Lowest level of a dodecomino with free, attractive and hard walls

· · · A ·
B C D E F
G H I J ·
· · K L ·

In the union of these 12 unit squares, a particle has the energy ∫|∇ψ|² + ∮αψ², so that ∂ψ/∂n + αψ = 0 on the boundary. Here α = ∞ (hard, ψ = 0) along the left of K; α = −1.5 along the top of BCD and the bottom of F; and α = 0 (free, or Neumann) on every other wall. Bound the lowest eigenvalue λ, in the continuum, and decide its sign. How does λ respond to a change of one wall?

Bounds are rounded outwards (lower ones down, upper ones up). Gaps come from the printed numbers.

Along a straight run of squares, the energy per unit probability is at least the lowest level of an interval with the same length and end coefficients.

direction | runs | length | α at the ends | level ≥
along x | A | 1 | 0, 0 | 0
along x | BCDEF | 5 | 0, 0 | 0
along x | GHIJ | 4 | 0, 0 | 0
along x | KL | 2 | 0, ∞ | 0.616
along y | AEJL | 4 | 0, 0 | 0
along y | BG, CH | 2 | −1.5, 0 | −2.272
along y | DIK | 3 | −1.5, 0 | −2.252
along y | F | 1 | −1.5, 0 | −2.631

No square's two runs are cheaper than F's, so slicing gives λ ≥ −2.631.

From above, try a piecewise bilinear ψ with these corner values:

 ·  ·  ·  0  1  ·
15 13  9  2  0  0
 3  3  2  1  1  1
 1  1  0  0  0  ·
 ·  ·  0  0  0  ·

Summed over A to L, ∫|∇ψ|² = (12 + 736 + 480 + 228 + 10 + 6 + 24 + 30 + 16 + 6 + 0 + 0)/6 = 258 and ∫ψ² = (24 + 2968 + 1878 + 546 + 40 + 12 + 156 + 96 + 28 + 12 + 0 + 0)/36 = 160. The integral of ψ² is 354 where α = −1.5. So λ ≤ −273/160 ≤ −1.706.

Hersch's method gives each shared edge its own number p, and adds p∫ψ² over that edge to the energy on one side and −p∫ψ² on the other, which changes nothing in total. Each square then separates into intervals with these Robin coefficients at their ends (α at walls), and λ is at least the lowest square's level. The table gives each interval's two coefficients and its ground state, with rounded constants and coordinates measured within the square, and adds up the exact levels, each rounded down.

square | x ends: ground state | y ends: ground state | level ≥
A | (0, 0): 1 | (−1.28, 0): cosh(1.43(1−y)) | −2.057
B | (0, 0.21): cos(0.443x) | (1.37, −1.5): cosh(1.51y + 1.5) | 0.196 − 2.272 = −2.076
C | (−0.21, 0.54): cos(0.441x + 0.44) | (1.4, −1.5): cosh(1.51y + 1.7) | 0.194 − 2.267 = −2.073
D | (−0.54, 1.88): sin(0.473(1−x) + 0.25) | (1.28, −1.5): cosh(1.51y + 1.2) | 0.223 − 2.287 = −2.064
E | (−1.88, −0.69): cosh(2.02(1−x) − 0.36) | (1.19, 1.28): cos(1.43y − 0.70) | −4.080 + 2.035 = −2.045
F | (0.69, 0): cos(0.746(1−x)) | (−1.5, 0): cosh(1.62(1−y)) | 0.556 − 2.631 = −2.075
G | (0, 0.22): cos(0.453x) | (0, −1.37): cosh(1.51y) | 0.204 − 2.282 = −2.078
H | (−0.22, 0.71): cos(0.535x + 0.39) | (0, −1.4): cosh(1.54y) | 0.286 − 2.360 = −2.074
I | (−0.71, 0.52): cosh(0.772(1−x) + 0.82) | (2.24, −1.28): sinh(1.21y + 0.61) | −0.596 − 1.476 = −2.072
J | (−0.52, 0): cosh(0.790(1−x)) | (1.1, −1.19): cosh(1.20y + 1.6) | −0.624 − 1.439 = −2.063
K | (∞, 0.37): sin(1.78x) | (0, −2.24): cosh(2.29y) | 3.154 − 5.230 = −2.076
L | (−0.37, 0): cosh(0.648(1−x)) | (0, −1.1): cosh(1.28y) | −0.421 − 1.647 = −2.068

Hence λ ≥ −2.078, set by G. Subdividing tightens this. Each row below uses the optimal p on its grid for the lower bound, and Rayleigh–Ritz with piecewise biquadratic functions for the upper one. The best trial state's kinetic energy is 2.32. Graded parts grow as 1:3:5:… from both ends.

parts per side | numbers p | functions | lower | upper | gap/kinetic energy | time
1 | 15 | 64 | −2.073 | −2.036 | 1.6% | 6 ms
2 equal | 78 | 224 | −2.065 | −2.051 | 0.60% | 20 ms
4 graded | 348 | 832 | −2.0588 | −2.0546 | 0.18% | 40 ms
8 graded | 1464 | 3200 | −2.0568 | −2.0553 | 0.065% | 0.1 s
16 graded | 6000 | 12544 | −2.05603 | −2.05557 | 0.020% | 0.6 s

The attraction pulls λ below zero, which the bilinear trial state is the first to prove.

With a single wall changed, the same two methods give these enclosures of λ, for seven of the twelve walls.

wall | α | lower | upper
left of K | ∞ → 0 | −2.060 | −2.058
top of BCD | −1.5 → 0 | −1.384 | −1.380
bottom of F | −1.5 → 0 | −2.054 | −2.053
top of A | 0 → ∞ | −2.055 | −2.053
bottom of GH | 0 → ∞ | −2.019 | −2.018
bottom of KL | 0 → ∞ | −2.057 | −2.055
left of A | 0 → ∞ | −2.039 | −2.034